Concavity between exact solutions for a cosine potential between two walls

(a) A particle on 0 < θ < π, with ψ = 0 at both ends, has H = −d²/dθ² + V with V = −1/2 − (13/3) cos θ − (1/2) cos 2θ (ħ²/2m = 1). E₀ is its lowest energy. Enclose E₀ using nearby potentials whose lowest states are known in closed form.
(b) As in (a), with V = −9/8 − (13/2) cos θ − (9/8) cos 2θ.
(c) As in (a), with V = −2 − (26/3) cos θ − 2 cos 2θ.

Bounds, including those on roots, are rounded outwards (lower ones down, upper ones up). Gaps and percentages come from the rounded numbers as printed.

(a) Writing ψ = f(θ) sin θ turns H into −∇² + V on f, where ∇²f = f″ + 2f′ cot θ, with weight sin²θ, and V gains the constant 1. With c = cos θ ∈ [−1, 1] and the constant 1 included, V = −c² − 13c/3 + 1.

Let λ be the coefficient of c in V, here −13/3. The lowest level E(λ) is a minimum of linear functions, so it is concave. With φ = e^c,
  Hφ = [(λ + 3)c]φ
  H(cφ) = [(λ + 5)c² + 3c − 2]φ
  H(c²φ) = [(λ + 7)c³ + 8c² − 4c − 2]φ
At λ = −2N − 3, H keeps polynomials of degree N in c, times φ. The N + 1 eigenfunctions so found have at most N nodes in 0 < θ < π, so they are the lowest.

N = 0, λ = −3: E = 0.

N = 1, λ = −5: the matrix [[0, −2], [−2, 3]] has the characteristic polynomial (E + 1)(E − 4), with lowest root −1.

N = 2, λ = −7: the matrix [[0, −2, −2], [−4, 3, −4], [0, −2, 8]] has the characteristic polynomial (E − 4)(E² − 7E − 20), with lowest root 7/2 − √129/2, between −2.179 and −2.1789.

The chord from N = 0 to 1 lies under the curve, so E₀ ≥ (2/3)(−1) ≥ −0.6667. The chord from N = 2 to 1, continued, lies over it: E₀ ≤ (4/3)(−1) − (1/3)(−2.179) ≤ −0.607.

A trial state does better. Take f = 1 + 3c/2 + c², so that f′ = (−2c − 3/2) sin θ. Averaging over the normalized measure, ⟨cⁿ⁺²⟩/⟨cⁿ⟩ = (n + 1)/(n + 4) and odd moments vanish, so ⟨c²⟩ = 1/4, ⟨c⁴⟩ = 1/8 and ⟨c⁶⟩ = 5/64. Then
  norm = ⟨c⁴ + 3c³ + 17c²/4 + 3c + 1⟩ = 1/8 + 17/16 + 1 = 35/16
  kinetic = ⟨−4c⁴ − 6c³ + 7c²/4 + 6c + 9/4⟩ = −1/2 + 7/16 + 9/4 = 35/16
  potential = ⟨−c⁶ − 22c⁵/3 − 65c⁴/4 − 221c³/12 − 39c²/4 − 4c/3 + 1⟩ = −5/64 − 65/32 − 39/16 + 1 = −227/64
and E₀ ≤ (35/16 − 227/64)/(35/16) = −87/140 < −0.6214.

So −0.6667 ≤ E₀ ≤ −0.6214, a gap of 0.97% of the zero-point energy (4.69). Numerically (uncertified) E₀ ≈ −0.64124. On the same scale the lower bound misses it by 0.54%, and the upper bounds −0.6070 and −0.6214 by 0.73% and 0.42%.

(b) With c = cos θ ∈ [−1, 1] and the constant 1 included, V = −9c²/4 − 13c/2 + 1.

Let λ be the coefficient of c in V, here −13/2. With φ = e^(3c/2),
  Hφ = [(λ + 9/2)c − 5/4]φ
  H(cφ) = [(λ + 15/2)c² + 7c/4 − 3]φ
  H(c²φ) = [(λ + 21/2)c³ + 27c²/4 − 6c − 2]φ
At λ = −3N − 9/2, H keeps polynomials of degree N in c, times φ.

N = 0, λ = −9/2: E = −5/4.

N = 1, λ = −15/2: the matrix [[−5/4, −3], [−3, 7/4]] has the characteristic polynomial E² − E/2 − 179/16, with lowest root 1/4 − 3√5/2, between −3.1042 and −3.1041.

N = 2, λ = −21/2: the matrix [[−5/4, −3, −2], [−6, 7/4, −6], [0, −3, 27/4]] has the characteristic polynomial E³ − 29E²/4 − 557E/16 + 9585/64, with lowest root between −5.1515 and −5.1514.

The chord from N = 0 to 1 lies under the curve, so E₀ ≥ (1/3)(−1.25) + (2/3)(−3.1042) ≥ −2.4862. The chord from N = 2 to 1, continued, lies over it: E₀ ≤ (4/3)(−3.1041) − (1/3)(−5.1515) ≤ −2.4216.

A rough trial state does no better. Take f = 1 + 5c/2 + 2c², so that f′ = (−4c − 5/2) sin θ. Averaging over the normalized measure, ⟨cⁿ⁺²⟩/⟨cⁿ⟩ = (n + 1)/(n + 4) and odd moments vanish, so ⟨c²⟩ = 1/4, ⟨c⁴⟩ = 1/8 and ⟨c⁶⟩ = 5/64. Then
  norm = ⟨4c⁴ + 10c³ + 41c²/4 + 5c + 1⟩ = 1/2 + 41/16 + 1 = 65/16
  kinetic = ⟨−16c⁴ − 20c³ + 39c²/4 + 20c + 25/4⟩ = −2 + 39/16 + 25/4 = 107/16
  potential = ⟨−9c⁶ − 97c⁵/2 − 1345c⁴/16 − 543c³/8 − 49c²/2 − 3c/2 + 1⟩ = −45/64 − 1345/128 − 49/8 + 1 = −2091/128
and E₀ ≤ (107/16 − 2091/128)/(65/16) = −19/8 = −2.375.

So −2.4862 ≤ E₀ ≤ −2.4216, a gap of 1.0% of the zero-point energy (6.29). Numerically (uncertified) E₀ ≈ −2.45824. On the same scale the lower bound misses it by 0.44%, and the upper bounds −2.4216 and −2.3750 by 0.58% and 1.3%.

(c) With c = cos θ ∈ [−1, 1] and the constant 1 included, V = −4c² − 26c/3 + 1.

Let λ be the coefficient of c in V, here −26/3. With φ = e^(2c),
  Hφ = [(λ + 6)c − 3]φ
  H(cφ) = [(λ + 10)c² − 4]φ
  H(c²φ) = [(λ + 14)c³ + 5c² − 8c − 2]φ
At λ = −4N − 6, H keeps polynomials of degree N in c, times φ.

N = 0, λ = −6: E = −3.

N = 1, λ = −10: the matrix [[−3, −4], [−4, 0]] has the characteristic polynomial E² + 3E − 16, with lowest root −3/2 − √73/2, between −5.7721 and −5.772.

N = 2, λ = −14: the matrix [[−3, −4, −2], [−8, 0, −8], [0, −4, 5]] has the characteristic polynomial E³ − 2E² − 79E + 128, with lowest root between −8.7295 and −8.7294.

The chord from N = 0 to 1 lies under the curve, so E₀ ≥ (1/3)(−3) + (2/3)(−5.7721) ≥ −4.8481. The chord from N = 2 to 1, continued, lies over it: E₀ ≤ (4/3)(−5.772) − (1/3)(−8.7295) ≤ −4.7861.

A rough trial state does no better. Take f = 1 + 4c + 4c², so that f′ = (−8c − 4) sin θ. Averaging over the normalized measure, ⟨cⁿ⁺²⟩/⟨cⁿ⟩ = (n + 1)/(n + 4) and odd moments vanish, so ⟨c²⟩ = 1/4, ⟨c⁴⟩ = 1/8 and ⟨c⁶⟩ = 5/64. Then
  norm = ⟨16c⁴ + 32c³ + 24c² + 8c + 1⟩ = 2 + 6 + 1 = 9
  kinetic = ⟨−64c⁴ − 64c³ + 48c² + 64c + 16⟩ = −8 + 12 + 16 = 20
  potential = ⟨−64c⁶ − 800c⁵/3 − 1072c⁴/3 − 208c³ − 148c²/3 − 2c/3 + 1⟩ = −5 − 134/3 − 37/3 + 1 = −61
and E₀ ≤ (20 − 61)/9 = −41/9 < −4.5555.

So −4.8481 ≤ E₀ ≤ −4.7861, a gap of 0.79% of the zero-point energy (7.84). Numerically (uncertified) E₀ ≈ −4.82181. On the same scale the lower bound misses it by 0.34%, and the upper bounds −4.7861 and −4.5555 by 0.46% and 3.4%.